# Second-order perturbation theory made rigorous with dressed annihilators: one S–S σ bond and two lone pairs of disulfur monoxide with its O–S2–S3 angle at 75°

Disulfur monoxide (OS₂, SMILES O=S=S, with its heavy atoms numbered from the left), with its O–S2–S3 angle set to 75°. Bond lengths in Å: S2–S3 1.91. We keep 6 electrons in 4 localized RHF/def2-SVP orbitals, and freeze the other 34. Filled in the mean field: 1 = σ(S2–S3), 2 = s(S3), 3 = p(S3). Empty: 4 = σ*(S2–S3).

H = Σ h_pq E_pq + ½ Σ (pq|rs) (E_pq E_rs − δ_qr E_ps), where E_pq = a†_p↑ a_q↑ + a†_p↓ a_q↓. It is defined by these rounded integrals, in units of 10 millihartree, with h_pq = h_qp and (pq|rs) = (qp|rs) = (rs|pq). Any others are zero.
h11 = −285, h22 = −285, h33 = −243, h44 = −205, h12 = −26, h13 = 7, h14 = 28, h23 = 1, h24 = 10, h34 = 1
(11|11) = 61, (11|22) = 35, (11|33) = 38, (11|44) = 46, (22|22) = 54, (22|33) = 47, (22|44) = 39, (33|33) = 48, (33|44) = 37, (44|44) = 42
(12|12) = 2, (13|13) = 2, (14|14) = 10, (23|23) = 10, (24|24) = 6, (34|34) = 2
(11|12) = 4, (11|13) = −2, (11|14) = 2, (11|23) = −1, (11|24) = −7, (22|13) = −1, (22|14) = −9, (22|24) = 3, (33|12) = 2, (33|14) = −8, (33|23) = 1, (33|24) = −1, (44|12) = 2, (44|13) = −1, (44|14) = −1, (44|24) = −3
(12|14) = −2, (12|24) = −3, (13|23) = 2, (13|34) = −2, (14|24) = −1, (23|34) = −2

Proved bounds are rounded outwards, and the gaps between them come from the printed numbers. Means, estimates and other approximate numbers below are rounded one at a time, so a list of them can miss its exact total in the last digit, and one that shows as zero may just be small.

The aim is to bound the lowest energy E of 6 electrons from below. The plan, which follows Hastings, is to square operators that annihilate the ground state to first order in the repulsion. Write E12 for E_pq with p = 1 and q = 2, n1 = E11, T12 = E12 + E21, a1 = a_1↑ and |A|² = A†A.

## Normal order about the mean field

The mean-field determinant Φ = |2220⟩ has the energy −1011, which is worked out below. Let i and j run over its filled orbitals and a and b over its empty ones, and count holes and excited electrons by x1 = 2 − n1, x2 = 2 − n2, x3 = 2 − n3 and x4 = n4. Then
H = −1011 + F + V + V† + W,
where V = ½ Σ (ia|jb) E_ai E_bj excites two electrons:
V = 5 E41² − E41E42 + 3 E42² + E43²
W is the rest of the repulsion, written with operators X_pq (p ≤ q) that give zero on Φ: the de-excitations E_ia, the T_ij and T_ab, and δn_p, which is n_p less its value in Φ. It is Σ (pq|rs) X_pq† X_rs, with a factor ½ on each term in which neither X is a de-excitation. That leaves a one-electron operator F. It is the Fock operator, measured from Φ,
82 x1 + 79 x2 + 37 x3 + 21 x4 − 20 T12 + 3 T13 + T14 + T24 + T34
less the self-repulsion that W gives to a single hole or excited electron, which is ½ Σ_k (ik|kj) or ½ Σ_c (ac|cb), summed over the orbitals on its own side:
F = 49.5 x1 + 46 x2 + 7 x3 − 17 T12 + 2 T13 + T14 + 0.5 T23 + T24 + T34

## A trial state

H is small enough to diagonalize numerically, so we use the ground state and its energy to choose a short trial state, allowing up to seven configurations and 26 determinants in all. For an upper bound, mix these configurations, where |↑↓22⟩ means a†_1↑ a†_2↓ a†_3↑ a†_3↓ a†_4↑ a†_4↓ acting on the vacuum, and so on:
φ1 = |2220⟩
φ2 = |0222⟩
φ3 = |2022⟩
φ4 = |↑↓22⟩ − |↓↑22⟩
φ5 = |22↑↓⟩ − |22↓↑⟩
φ6 = |2↑2↓⟩ − |2↓2↑⟩
φ7 = |2202⟩
The determinant |2220⟩ has the energy −2·285 − 2·285 − 2·243 + 61 + 54 + 48 + 4·35 + 4·38 + 4·47 − 2·2 − 2·2 − 2·10 = −1011. By the Slater–Condon rules, the lower triangle of ⟨φi|H + 1011|φj⟩ is
φ1: 0
φ2: 10, 145
φ3: 6, 2, 152
φ4: 2, −38, −30, 256
φ5: 2, 0, 0, 0, 50
φ6: 2, 4, −10, −24, 0, 146
φ7: 2, 2, 10, −4, 2, 4, 62
Take ψ = 100 φ1 − 7 φ2 − 4 φ3 − 3 φ4 − 4 φ5 − 2 φ6 − 2 φ7. Then ⟨ψ|H + 1011|ψ⟩ = −12035 and ⟨ψ|ψ⟩ = 10127, so E ≤ −1011 − 12035/10127 ≤ −1012.18.

For comparison, second-order perturbation theory lowers the energy by Σ (ia|jb)(2 (ia|jb) − (ib|ja))/(ε_a + ε_b − ε_i − ε_j). With the diagonal of the Fock matrix as ε, and one term for each set of orbitals, that is 100/206 + 2/203 + 36/200 + 4/116 ≈ 0.71. It is an estimate, and not a bound in either direction.

## Dropping the rest of the repulsion

W gives zero on Φ, so dropping it costs nothing at first order. But it has to be nonnegative, and the factor ½, or the rounding of the integrals, can spoil that. Here T13² has the coefficient 1, |E34|² has 2 and each of their cross terms −2, whose square is more than the product. Add a little of some |X|², and pay for that out of F, using |E_ia|² ≤ x_i + x_a, δn_p² ≤ 2 x_p, and T_pq² ≤ 2 x_p + 2 x_q for two filled or two empty orbitals. Where W has some to spare, it can give to F instead, because an integer q has q² ≥ ±q. We tune these amounts numerically for the best bound, together with the weights of the squares in the next section.

Since the δn add up to zero, δn4 can be eliminated, and an exact Cholesky factorization of the coefficients then shows that
W + 0.4 δn1² + 5.6 δn2² + 1.5 T12² + 1.2 T13² + 0.9|E14|² + 0.7|E34|² − 1.4 δn4² ≥ 0.
The terms after W are at most 7.1 x1 + 14.2 x2 + 3.1 x3 + 0.2 x4, which comes out of F.

## Dressing the annihilators

To first order the ground state is (1 − ½ Σ t_iajb E_ai E_bj) Φ, for some amplitudes t. To that order it is annihilated by a_a + θ_a and by a_i† + θ_i, where
θ_a = Σ t_iajb a_i E_bj (summed over i, j, b) and θ_i = −Σ t_iajb a_a† E_bj (summed over a, j, b).
Square each of these with a weight w_p, and add its partner w_p |θ_p†|², and the same for spin down. The squares contain w_p x_p, which comes out of F. Their cross terms add up to exactly V + V† if
t_iajb = (ia|jb)/(w_i + w_a + w_j + w_b).
What remains is the anticommutator w_p (θ†θ + θθ†), in which the partner has cancelled the terms with six fermion operators. To bound it, expand θ = Σ c_m m, where each m is a different product of three operators that create holes or excited electrons. Each m†m + mm† is at most 1. If m and m′ have no factor in common, m† anticommutes with m′. If they share one or two factors, their cross terms are at most ½ |c c′| or |c c′| times the number of holes and excited electrons in the spin orbitals that they don't share.

The constants add up to the second-order formula with w_a in place of ε_a and −w_i in place of ε_i, so the weights should be as large as F allows. Its coefficients of x, after paying for W, are (42.4, 31.8, 3.9, −0.2). There are as many holes as excited electrons, so a chemical potential can move any amount from one side to the other. Only the sums w_i + w_a matter, and the tightest limit is about w3 + w4 ≤ 3.7. It can be worth exceeding a limit, but then the leftover one-electron operator goes negative, and that is paid for below. To avoid that, some must also be kept back for the cross terms, and a term b T_pq between two filled or two empty orbitals needs the amounts kept back from them to have a product of about b² or more. We alternate between tuning and adjusting what is kept back for the cross terms, and stop after three adjustments. Tuning the weights numerically, together with the changes to W, gives
w1 = 20, w2 = 15, w3 = 0.9, w4 = 0.9
The second-order formula then gives 100/41.8 + 2/36.8 + 36/31.8 + 4/3.6 ≈ 4.69.
With Σ for the sum over the two spins, and rounding up,
θ1 = −(10/41.8) a4†E41 + (1/36.8) a4†E42
20 Σ (θ1†θ1 + θ1θ1†) ≤ 2.32 + 0.14 x1 + 0.14 x2
θ2 = (1/36.8) a4†E41 − (6/31.8) a4†E42
15 Σ (θ2†θ2 + θ2θ2†) ≤ 1.1 + 0.08 x1 + 0.08 x2
θ3 = −(2/3.6) a4†E43
0.9 Σ (θ3†θ3 + θ3θ3†) ≤ 0.56
θ4 = (10/41.8) a1E41 − (1/36.8) a1E42 − (1/36.8) a2E41 + (6/31.8) a2E42 + (2/3.6) a3E43
0.9 Σ (θ4†θ4 + θ4θ4†) ≤ 0.73 + 0.2 x1 + 0.18 x2 + 0.25 x3

Subtracting all this leaves the one-electron operator
21.98 x1 + 16.4 x2 + 2.75 x3 − 1.1 x4 − 17 T12 + 2 T13 + T14 + 0.5 T23 + T24 + T34
It is zero in Φ. Filling the lowest eigenvectors of its matrix, with their eigenvalues bounded in exact arithmetic, shows that it is never below −1.34. Hence
E ≥ −1011 − 2.32 − 1.1 − 0.56 − 0.73 − 1.34 = −1017.05

The lower bound is at most 4.87 below the upper bound. Evaluating each nonnegative part in ψ shows where that slack lies.

| part | slack |
| --- | --- |
| the squares of the dressed operators | 2.92 |
| their partners | 0.02 |
| the bounds on the anticommutators | 0.07 |
| the dropped W, and the bounds on the terms added to it | 0.64 |
| the leftover one-electron operator | 1.22 |

We also tried keeping parts of |E14|², |E24|² and |E34|² back from W and dressing them too, but tuning showed that little or nothing is worth keeping, so we stay with the simpler proof. For such a try we roughly estimate each de-excitation's gain, and take up to four, in the order of their orbitals, from those whose estimates are over 8% of the largest.

## Result

So −1017.05 ≤ E ≤ −1012.18 is proved for this Hamiltonian. The window is 4.87 wide (about 49 millihartree), against the 1.18 by which the upper bound lies below the mean-field determinant. Diagonalizing in floating point gives E ≈ −1012.22, which isn't part of the proof.

# The same method for one S–S σ bond and two lone pairs of disulfur monoxide with its O–S2–S3 angle at 155°

Disulfur monoxide (OS₂, SMILES O=S=S, with its heavy atoms numbered from the left), with its O–S2–S3 angle set to 155°. Bond lengths in Å: S2–S3 1.91. We keep 6 electrons in 4 localized RHF/def2-SVP orbitals, and freeze the other 34. Filled in the mean field: 1 = σ(S2–S3), 2 = s(S3), 3 = p(S3). Empty: 4 = σ*(S2–S3).

H = Σ h_pq E_pq + ½ Σ (pq|rs) (E_pq E_rs − δ_qr E_ps), where E_pq = a†_p↑ a_q↑ + a†_p↓ a_q↓. It is defined by these rounded integrals, in units of 10 millihartree, with h_pq = h_qp and (pq|rs) = (qp|rs) = (rs|pq). Any others are zero.
h11 = −283, h22 = −287, h33 = −245, h44 = −202, h12 = −25, h13 = −7, h14 = 23, h23 = −1, h24 = 11, h34 = 1
(11|11) = 59, (11|22) = 35, (11|33) = 38, (11|44) = 45, (22|22) = 54, (22|33) = 46, (22|44) = 38, (33|33) = 46, (33|44) = 37, (44|44) = 41
(12|12) = 2, (13|13) = 2, (14|14) = 10, (23|23) = 9, (24|24) = 5, (34|34) = 2
(11|12) = 4, (11|13) = 1, (11|14) = 3, (11|23) = 1, (11|24) = −7, (22|13) = 1, (22|14) = −9, (22|24) = 3, (22|34) = −1, (33|12) = 2, (33|13) = 1, (33|14) = −7, (33|24) = −2, (44|12) = 2, (44|13) = 1, (44|24) = −3
(12|14) = −2, (12|24) = −3, (13|23) = 2, (13|34) = −1, (14|23) = 1, (14|24) = −1, (23|24) = −1, (23|34) = −2

The aim is to bound the lowest energy E of 6 electrons from below.

## Normal order about the mean field

The mean-field determinant Φ = |2220⟩ has the energy −1021, which is worked out below. Let i and j run over its filled orbitals and a and b over its empty ones, and count holes and excited electrons by x1 = 2 − n1, x2 = 2 − n2, x3 = 2 − n3 and x4 = n4. Then
H = −1021 + F + V + V† + W,
where V = ½ Σ (ia|jb) E_ai E_bj excites two electrons:
V = 5 E41² − E41E42 + 2.5 E42² + E43²
W is the rest of the repulsion, written with operators X_pq (p ≤ q) that give zero on Φ: the de-excitations E_ia, the T_ij and T_ab, and δn_p, which is n_p less its value in Φ. That leaves a one-electron operator F. It is the Fock operator, measured from Φ,
82 x1 + 82 x2 + 42 x3 + 21 x4 − 19 T12 − 3 T13 − 2 T14 + T23
less the self-repulsion that W gives to a single hole or excited electron, which is ½ Σ_k (ik|kj) or ½ Σ_c (ac|cb), summed over the orbitals on its own side:
F = 50.5 x1 + 49.5 x2 + 13.5 x3 + 0.5 x4 − 16 T12 − 2 T13 − 2 T14 + T23

## A trial state

H is small enough to diagonalize numerically, so we use the ground state and its energy to choose a short trial state, allowing up to seven configurations and 26 determinants in all. For an upper bound, mix these configurations, where |↑↓22⟩ means a†_1↑ a†_2↓ a†_3↑ a†_3↓ a†_4↑ a†_4↓ acting on the vacuum, and so on:
φ1 = |2220⟩
φ2 = |0222⟩
φ3 = |2022⟩
φ4 = |↑↓22⟩ − |↓↑22⟩
φ5 = |↑22↓⟩ − |↓22↑⟩
The determinant |2220⟩ has the energy −2·283 − 2·287 − 2·245 + 59 + 54 + 46 + 4·35 + 4·38 + 4·46 − 2·2 − 2·2 − 2·9 = −1021. By the Slater–Condon rules, the lower triangle of ⟨φi|H + 1021|φj⟩ is
φ1: 0
φ2: 10, 146
φ3: 5, 2, 159
φ4: 2, −36, −28, 266
φ5: −4, −10, 6, −12, 156
Take ψ = 100 φ1 − 7 φ2 − 3 φ3 − 2 φ4 + 2 φ5. Then ⟨ψ|H + 1021|ψ⟩ = −10083 and ⟨ψ|ψ⟩ = 10074, so E ≤ −1021 − 10083/10074 ≤ −1022.00.

For comparison, second-order perturbation theory lowers the energy by Σ (ia|jb)(2 (ia|jb) − (ib|ja))/(ε_a + ε_b − ε_i − ε_j). With the diagonal of the Fock matrix as ε, and one term for each set of orbitals, that is 100/206 + 2/206 + 25/206 + 4/126 ≈ 0.65.

## Dropping the rest of the repulsion

W gives zero on Φ, so dropping it costs nothing at first order. But it has to be nonnegative, and the factor ½, or the rounding of the integrals, can spoil that. Here T12² has the coefficient 1, |E24|² has 5 and each of their cross terms −3, whose square is more than the product. Add a little of some |X|², and pay for that out of F, using |E_ia|² ≤ x_i + x_a, δn_p² ≤ 2 x_p, and T_pq² ≤ 2 x_p + 2 x_q for two filled or two empty orbitals. Where W has some to spare, it can give to F instead, because an integer q has q² ≥ ±q.

Since the δn add up to zero, δn4 can be eliminated, and an exact Cholesky factorization of the coefficients then shows that
W + 5 δn2² + 0.9 δn3² + 1.5 T12² + 1.4|E14|² + 1.7|E24|² − 0.6 δn4² ≥ 0.
The terms after W are at most 4.4 x1 + 14.7 x2 + 1.8 x3 + 2.5 x4, which comes out of F.

## Dressing the annihilators

The constants add up to the second-order formula with w_a in place of ε_a and −w_i in place of ε_i, so the weights should be as large as F allows. Its coefficients of x, after paying for W, are (46.1, 34.8, 11.7, −2). Only the sums w_i + w_a matter, and the tightest limit is about w3 + w4 ≤ 9.7. It can be worth exceeding a limit, but then the leftover one-electron operator goes negative, and that is paid for below. Tuning the weights numerically, together with the changes to W, gives
w1 = 18, w2 = 9.8, w3 = 2.9, w4 = 2.9
The second-order formula then gives 100/41.8 + 2/33.6 + 25/25.4 + 4/11.6 ≈ 3.78.
With Σ for the sum over the two spins, and rounding up,
θ1 = −(10/41.8) a4†E41 + (1/33.6) a4†E42
18 Σ (θ1†θ1 + θ1θ1†) ≤ 2.1 + 0.13 x1 + 0.13 x2
θ2 = (1/33.6) a4†E41 − (5/25.4) a4†E42
9.8 Σ (θ2†θ2 + θ2θ2†) ≤ 0.78 + 0.06 x1 + 0.06 x2
θ3 = −(2/11.6) a4†E43
2.9 Σ (θ3†θ3 + θ3θ3†) ≤ 0.18
θ4 = (10/41.8) a1E41 − (1/33.6) a1E42 − (1/33.6) a2E41 + (5/25.4) a2E42 + (2/11.6) a3E43
2.9 Σ (θ4†θ4 + θ4θ4†) ≤ 0.74 + 0.35 x1 + 0.33 x2 + 0.25 x3

Subtracting all this leaves the one-electron operator
27.56 x1 + 24.48 x2 + 8.55 x3 − 4.9 x4 − 16 T12 − 2 T13 − 2 T14 + T23
It is zero in Φ. Filling the lowest eigenvectors of its matrix, with their eigenvalues bounded in exact arithmetic, shows that it is never below −0.95. Hence
E ≥ −1021 − 2.1 − 0.78 − 0.18 − 0.74 − 0.95 = −1025.75

The lower bound is at most 3.75 below the upper bound.

| part | slack |
| --- | --- |
| the squares of the dressed operators | 2.26 |
| their partners | 0.02 |
| the bounds on the anticommutators | 0.04 |
| the dropped W, and the bounds on the terms added to it | 0.46 |
| the leftover one-electron operator | 0.98 |
| rounding of the total and of the rows above | −0.01 |

We also tried keeping parts of |E14|², |E24|² and |E34|² back from W and dressing them too, but tuning showed that little or nothing is worth keeping, so we stay with the simpler proof.

## Result

So −1025.75 ≤ E ≤ −1022.00 is proved for this Hamiltonian. The window is 3.75 wide (about 38 millihartree), against the 1 by which the upper bound lies below the mean-field determinant. Diagonalizing in floating point gives E ≈ −1022.05, which isn't part of the proof.

# The same method for one C–H σ bond and one Ge–C σ bond of methylgermane with its C–Ge bond stretched to 2.30 Å

Methylgermane (CH₆Ge, SMILES C[GeH3]), with its C–Ge bond stretched from 1.96 to 2.30 Å. Bond lengths in Å: C–H3 1.09. We keep 4 electrons in 4 localized RHF/def2-SVP orbitals, and freeze the other 40. Filled in the mean field: 1 = σ(C–H3), 2 = σ(C–Ge). Empty: 3 = σ*(C–Ge), 4 = σ*(C–H3).

H = Σ h_pq E_pq + ½ Σ (pq|rs) (E_pq E_rs − δ_qr E_ps), where E_pq = a†_p↑ a_q↑ + a†_p↓ a_q↓. It is defined by these rounded integrals, in units of 5 millihartree, with h_pq = h_qp and (pq|rs) = (qp|rs) = (rs|pq). Any others are zero.
h11 = −413, h22 = −338, h33 = −235, h44 = −240, h12 = −24, h13 = −6, h14 = −26, h23 = −55, h24 = −9, h34 = −8
(11|11) = 138, (11|22) = 73, (11|33) = 68, (11|44) = 126, (22|22) = 100, (22|33) = 86, (22|44) = 74, (33|33) = 82, (33|44) = 69, (44|44) = 126
(12|12) = 3, (13|13) = 3, (14|14) = 30, (23|23) = 23, (24|24) = 3, (34|34) = 3
(11|12) = 3, (11|14) = −1, (11|23) = 23, (11|24) = 5, (11|34) = 1, (22|12) = 4, (22|13) = 4, (22|14) = 15, (22|23) = 13, (22|24) = 1, (22|34) = 1, (33|12) = 3, (33|13) = 3, (33|14) = 15, (33|23) = 10, (44|12) = 2, (44|14) = −1, (44|23) = 24, (44|24) = 3
(12|13) = 3, (12|14) = 2, (12|23) = 2, (12|24) = 3, (12|34) = 3, (13|14) = 1, (13|24) = 2, (13|34) = 3, (14|23) = 9, (14|24) = −1, (14|34) = −1, (24|34) = 3

The aim is to bound the lowest energy E of 4 electrons from below.

## Normal order about the mean field

The mean-field determinant Φ = |2200⟩ has the energy −978, which is worked out below. Let i and j run over its filled orbitals and a and b over its empty ones, and count holes and excited electrons by x1 = 2 − n1, x2 = 2 − n2, x3 = n3 and x4 = n4. Then
H = −978 + F + V + V† + W,
where V = ½ Σ (ia|jb) E_ai E_bj excites two electrons:
V = 1.5 E31² + E31E41 + 2 E31E42 + 15 E41² + 9 E41E32 − E41E42 + 11.5 E32² + 1.5 E42²
W is the rest of the repulsion, written with operators X_pq (p ≤ q) that give zero on Φ: the de-excitations E_ia, the T_ij and T_ab, and δn_p, which is n_p less its value in Φ. That leaves a one-electron operator F. It is the Fock operator, measured from Φ,
132 x1 + 95 x2 + 47 x3 + 127 x4 − 17 T12 + T23 − 5 T34
less the self-repulsion that W gives to a single hole or excited electron, which is ½ Σ_k (ik|kj) or ½ Σ_c (ac|cb), summed over the orbitals on its own side:
F = 61.5 x1 + 43.5 x2 + 4.5 x3 + 62.5 x4 − 13.5 T12 + T23 − 5 T34

## A trial state

H is small enough to diagonalize numerically, so we use the ground state and its energy to choose a short trial state, allowing up to seven configurations and 26 determinants in all. For an upper bound, mix these configurations, where |2↑↓0⟩ means a†_1↑ a†_1↓ a†_2↑ a†_3↓ acting on the vacuum, and so on:
φ1 = |2200⟩
φ2 = |2020⟩
φ3 = |0202⟩
φ4 = |↑↑↓↓⟩ − 2|↑↓↑↓⟩ + |↑↓↓↑⟩ + |↓↑↑↓⟩ − 2|↓↑↓↑⟩ + |↓↓↑↑⟩
φ5 = |0022⟩
φ6 = |2↑↓0⟩ − |2↓↑0⟩
φ7 = |↑↓20⟩ − |↓↑20⟩
The determinant |2200⟩ has the energy −2·413 − 2·338 + 138 + 100 + 4·73 − 2·3 = −978. By the Slater–Condon rules, the lower triangle of ⟨φi|H + 978|φj⟩ is
φ1: 0
φ2: 23, 168
φ3: 30, 0, 338
φ4: 54, 36, 36, 3258
φ5: 0, 30, 23, 54, 506
φ6: 2, −4, 0, 0, 0, 204
φ7: 0, −30, 0, 36, −2, 6, 394
Take ψ = 200 φ1 − 27 φ2 − 17 φ3 − 3 φ4 + 3 φ5 − 2 φ6 − 2 φ7. Then ⟨ψ|H + 978|ψ⟩ = −264220 and ⟨ψ|ψ⟩ = 41151, so E ≤ −978 − 264220/41151 ≤ −984.42.

For comparison, second-order perturbation theory lowers the energy by Σ (ia|jb)(2 (ia|jb) − (ib|ja))/(ε_a + ε_b − ε_i − ε_j). With the diagonal of the Fock matrix as ε, and one term for each set of orbitals, that is 9/358 + 2/438 + 268/401 + 900/518 + 2/481 + 529/284 + 9/444 ≈ 4.32.

## Dropping the rest of the repulsion

W gives zero on Φ, so dropping it costs nothing at first order. But it has to be nonnegative, and the factor ½, or the rounding of the integrals, can spoil that. Here T12² has the coefficient 1.5, |E13|² has 3 and each of their cross terms 3, whose square is more than the product. Add a little of some |X|², and pay for that out of F, using |E_ia|² ≤ x_i + x_a, δn_p² ≤ 2 x_p, and T_pq² ≤ 2 x_p + 2 x_q for two filled or two empty orbitals. Where W has some to spare, it can give to F instead, because an integer q has q² ≥ ±q.

Since the δn add up to zero, δn4 can be eliminated, and an exact Cholesky factorization of the coefficients then shows that
W + 0.3 δn3² + 0.7 δn4² + 1.5 T12² + 3.6|E13|² + 5.4|E24|² + 1.2 T34² − 6 δn1² − 2.9 δn2² ≥ 0.
The terms after W are at most 0.6 x1 + 5.5 x2 + 6.6 x3 + 9.2 x4, which comes out of F.

## Dressing the annihilators

The constants add up to the second-order formula with w_a in place of ε_a and −w_i in place of ε_i, so the weights should be as large as F allows. Its coefficients of x, after paying for W, are (60.9, 38, −2.1, 53.3). Only the sums w_i + w_a matter, and the tightest limit is about w2 + w3 ≤ 35.9. It can be worth exceeding a limit, but then the leftover one-electron operator goes negative, and that is paid for below. Tuning the weights numerically, together with the changes to W, gives
w1 = 8.3, w2 = 9.2, w3 = 8.3, w4 = 55
The second-order formula then gives 9/33.2 + 2/79.9 + 268/80.8 + 900/126.6 + 2/127.5 + 529/35 + 9/128.4 ≈ 25.92.
That is about 4.0 times what the trial state gains, and the largest amplitude is about 0.66. These weights are too small for this construction to do well alone.

## Dressing the de-excitations too

The squares would vanish on the ground state, to first order, if their amplitudes were right. But moving the pair from 2 to 3 has t ≈ 0.66, against 0.14 in ψ, because its denominator is too small. The dropped W contains (ia|ia) |E_ia|², which repels the state in which both electrons have moved from i to a. So keep a part k |E_ia|² back from W, and dress it as well. Between the occupations (2, 0) and (0, 2) of i and a, |E_ia|² + t (E_ai² + E_ia²) + 2t² is at least the square 2 (t, 1)ᵀ(t, 1), and elsewhere it is nonnegative. That adds 2k to the denominator D = 2 w_i + 2 w_a of this one amplitude. If all of K = (ia|ia) could be kept, the gain would be K²/D − K²/(D + 2K).

| i → a | K | D | estimated gain |
| --- | --- | --- | --- |
| 1 → 3 | 3 | 33.2 | 0.04 |
| 1 → 4 | 30 | 126.6 | 2.29 |
| 2 → 3 | 23 | 35 | 8.58 |
| 2 → 4 | 3 | 128.4 | 0.00 |

But the more is kept, the more it costs to keep the rest of W nonnegative. In this step we consider only the de-excitations whose estimated gains are over 8% of the largest, and at most the first four of those. Try it for 1 → 4 and 2 → 3. Tuning everything again keeps little or nothing for 1 → 4, so leave that one out and tune once more. That gives k = 5.8 for 2 → 3.

Since the δn add up to zero, δn4 can be eliminated, and an exact Cholesky factorization of the coefficients then shows that
W − 5.8|E23|² + 3.7 δn3² + 1.4 δn4² + 1.7 T12² + 3.6|E13|² + 5.4|E24|² + 1.3 T34² − 6.7 δn1² − 6.9 δn2² ≥ 0.
Apart from those kept back, the terms after W are at most 0.3 x1 + 1.9 x2 + 13.6 x3 + 10.8 x4, which comes out of F.

The weights from the same tuning are
w1 = 6.6, w2 = 7.1, w3 = 6.6, w4 = 60
for which the second-order formula gives 9/26.4 + 2/79.8 + 268/80.3 + 900/133.2 + 2/133.7 + 529/39 + 9/134.2 ≈ 24.11.
With Σ for the sum over the two spins, and rounding up,
θ1 = −(3/26.4) a3†E31 − (1/79.8) a3†E41 − (2/80.3) a3†E42 − (1/79.8) a4†E31 − (30/133.2) a4†E41 − (9/80.3) a4†E32 + (1/133.7) a4†E42
6.6 Σ (θ1†θ1 + θ1θ1†) ≤ 1.12 + 0.29 x1 + 0.37 x2 + 0.58 x3 + 0.53 x4
θ2 = −(9/80.3) a3†E41 − (23/39) a3†E32 − (2/80.3) a4†E31 + (1/133.7) a4†E41 − (3/134.2) a4†E42
7.1 Σ (θ2†θ2 + θ2θ2†) ≤ 5.25 + 0.58 x1 + 0.49 x2 + 0.63 x3 + 0.68 x4
θ3 = (3/26.4) a1E31 + (1/79.8) a1E41 + (2/80.3) a1E42 + (9/80.3) a2E41 + (23/39) a2E32
6.6 Σ (θ3†θ3 + θ3θ3†) ≤ 5.04 + 1.07 x1 + 1.02 x2 + 0.53 x3 + 0.62 x4
θ4 = (1/79.8) a1E31 + (30/133.2) a1E41 + (9/80.3) a1E32 − (1/133.7) a1E42 + (2/80.3) a2E31 − (1/133.7) a2E41 + (3/134.2) a2E42
60 Σ (θ4†θ4 + θ4θ4†) ≤ 8.68 + 2.68 x1 + 3.13 x2 + 2.73 x3 + 1.95 x4
5.8 (|E23|² + (23/39)(E32² + E23²)) ≥ −4.04

Subtracting all this leaves the one-electron operator
49.98 x1 + 29.49 x2 − 20.17 x3 − 12.08 x4 − 13.5 T12 + T23 − 5 T34
It is zero in Φ. Filling the lowest eigenvectors of its matrix, with their eigenvalues bounded in exact arithmetic, shows that it is never below −1.43. Hence
E ≥ −978 − 1.12 − 5.25 − 5.04 − 8.68 − 4.04 − 1.43 = −1003.56

The lower bound is at most 19.14 below the upper bound.

| part | slack |
| --- | --- |
| the squares of the dressed operators | 10.48 |
| their partners | 0.27 |
| the bounds on the anticommutators | 0.58 |
| the dressed E23 | 2.46 |
| the dropped W, and the bounds on the terms added to it | 3.00 |
| the leftover one-electron operator | 2.35 |

## Result

So −1003.56 ≤ E ≤ −984.42 is proved for this Hamiltonian. The window is 19.14 wide (about 96 millihartree), against the 6.42 by which the upper bound lies below the mean-field determinant. Diagonalizing in floating point gives E ≈ −984.51, which isn't part of the proof.